Making a bootstrap see the offset charge of a circuit of four Josephson junctions on three islands

Superconducting islands 1, 2 and 3 and the ground, 0, are joined by the junctions 1–0, 1–2 (area 0.5), 1–3 and 2–0. A junction of the default area, 1, has capacitance C and Josephson energy 0.5, in units of e²/2C. A further capacitance 2C joins each of 1–2 and 2–3. H = 4(n − g)ᵀc⁻¹(n − g) + V, where c is the capacitance matrix in units of C, nⱼ = −i ∂/∂φⱼ counts Cooper pairs, with no cut-off, the offset charges are g = (0.3, 0.75, 0.75), and
  V = −0.5 cos φ₁ − 0.5 cos φ₂ − 0.5 cos(φ₁ − φ₃) − 0.25 cos(φ₁ − φ₂).
Bound the ground energy E₀.

Bounds, including those on the charging energy, ε and the shift, are rounded outwards (lower ones down, upper ones up). Gaps and percentages come from the printed numbers.

Here c = [4.5, −2.5, −1; −2.5, 5.5, −2; −1, −2, 3], so the charging energy at g = 0 is (25n₁² + 38n₁n₂ + 42n₁n₃ + 25n₂² + 46n₂n₃ + 37n₃²)/11. With the offsets it is (125n₁² + 190n₁n₂ + 210n₁n₃ + 125n₂² + 230n₂n₃ + 185n₃² − 375n₁ − 417n₂ − 513n₃ + 405)/55. With uⱼ = exp(iφⱼ), n − g has the same commutators as n, so squares alone can't prove more than the ground energy at g = 0. But charges are integers, which makes each of these products P nonnegative:
  n₁(n₁ − 1), n₂(n₂ − 1), n₃(n₃ − 1), (n₁ + n₂ − 1)(n₁ + n₂ − 2), (n₁ + n₃ − 1)(n₁ + n₃ − 2), (n₂ + n₃ − 1)(n₂ + n₃ − 2), (n₁ − n₃)(n₁ − n₃ + 1), (n₁ − n₂)(n₁ − n₂ + 1), (n₂ − n₃)(n₂ − n₃ − 1), (n₁ + n₂ + n₃ − 1)(n₁ + n₂ + n₃ − 2)

Subtracting
  0.4n₃(n₃ − 1) + 0.3(n₂ + n₃ − 1)(n₂ + n₃ − 2) + 0.3(n₁ + n₂ + n₃ − 1)(n₁ + n₂ + n₃ − 2)
leaves the charging energy (217n₁² + 314n₁n₂ + 354n₁n₃ + 184n₂² + 328n₂n₃ + 260n₃² − 651n₁ − 636n₂ − 784n₃ + 678)/110, which is at least 0.1807 for all real n. Its offset can only raise the energy, so E₀ ≥ 0.1807 + min ε, where ε is the local energy of any exp F under (217n₁² + 314n₁n₂ + 354n₁n₃ + 184n₂² + 328n₂n₃ + 260n₃²)/110 + V. Take
  F = 0.18 cos φ₁ + 0.24 cos φ₂ + 0.32 cos(φ₁ − φ₃) + 0.27 cos(φ₁ − φ₂)
  ∂₁F = −0.18 sin φ₁ − 0.32 sin(φ₁ − φ₃) − 0.27 sin(φ₁ − φ₂)
  ∂₂F = −0.24 sin φ₂ + 0.27 sin(φ₁ − φ₂)
  ∂₃F = 0.32 sin(φ₁ − φ₃)
  ε = (−365667 − 353792 cos φ₁ − 275120 cos φ₂ − 46080 cos φ₃ + 70308 cos 2φ₁ + 135648 cos(φ₁ + φ₂) − 312800 cos(φ₁ − φ₃) − 215848 cos(φ₁ − φ₂) + 105984 cos 2φ₂ − 81216 cos(φ₂ − φ₃) + 46080 cos(2φ₁ − φ₃) + 58320 cos(2φ₁ − φ₂) − 10752 cos(φ₁ + φ₂ − φ₃) + 10752 cos(φ₁ − φ₂ − φ₃) + 34992 cos(φ₁ − 2φ₂) + 125952 cos(2φ₁ − 2φ₃) + 81216 cos(2φ₁ − φ₂ − φ₃) + 63423 cos(2φ₁ − 2φ₂))/2200000
A sum of squares proves ε ≥ −0.59, so E₀ ≥ −0.4093. On the charge states (−1, 1, 1), (0, 0, 1), (0, 1, 1), (1, 0, 1), (1, 1, 0), (1, 1, 1),
  H = [23/11, −0.125, −0.25, 0, 0, 0; −0.125, 1.4, −0.25, −0.25, 0, 0; −0.25, −0.25, 3/11, −0.125, −0.25, −0.25; 0, −0.25, −0.125, 37/55, 0, −0.25; 0, 0, −0.25, 0, 53/55, 0; 0, 0, −0.25, −0.25, 0, 3],
and the vector (0.14, 0.26, 1, 0.34, 0.27, 0.11) gives E₀ ≤ 0.036.

Level L imposes ⟨O†O⟩ ≥ 0 on products of up to L of V's exponentials, or up to L − 1 and one charge, and ⟨O†PO⟩ ≥ 0 on products of up to L − 1. The duals are checked exactly. The gap is the distance to the best upper bound, relative to the shift E₀(g) − E₀(0) ≈ 0.188.

L | free moments | lower bound without P | with P | gap | seconds
1 | 38 | −0.43 | −0.34 | 1.6 | 0.06
2 | 340 | −0.2405 | −0.0622 | 0.086 | 8

A trial state with all |nⱼ| ≤ 9 gives E₀ ≤ −0.046. At g = 0, the last bound without P and a similar trial state put E₀(0) in [−0.2405, −0.2340], so the shift lies in [0.1718, 0.1945]. At level 2 the heaviest term with P is about 0.55 O†PO, with P = n₃(n₃ − 1) and O ≈ 1 − 0.1u₁u₂⁻¹ + 0.2u₁⁻¹u₂ − 0.1u₁⁻¹u₃, rounded to tenths and without any smaller terms.

kept at level 2 (selected cases) | lower bound | part of the full gain
no P | −0.2405 | 0%
only ⟨P⟩ ≥ 0 | −0.1532 | 49.0%
only single islands' P | −0.1115 | 72.3%
only P = n₁(n₁ − 1) | −0.1935 | 26.4%
only P = n₂(n₂ − 1) | −0.2080 | 18.2%
only P = n₃(n₃ − 1) | −0.1709 | 39.0%
only P = (n₁ + n₂ − 1)(n₁ + n₂ − 2) | −0.2396 | 0.5%
only P = (n₁ + n₃ − 1)(n₁ + n₃ − 2) | −0.2395 | 0.6%
only P = (n₂ + n₃ − 1)(n₂ + n₃ − 2) | −0.1619 | 44.1%
only P = (n₁ + n₂ + n₃ − 1)(n₁ + n₂ + n₃ − 2) | −0.1826 | 32.5%
everything | −0.0622 | 100%

The last optimum without P has ⟨n⟩ = g, and its least ⟨P⟩ is ⟨n₃(n₃ − 1)⟩ = −0.15, which no integer charge allows.

As the first offset varies, with the products P shifted to follow it:

g₁ | E₀, from level 2 and a trial state
0 | [0.084, 0.102]
0.2 | [−0.014, 0.003]
0.4 | [−0.087, −0.071]
0.6 | [−0.061, −0.044]
0.8 | [0.032, 0.052]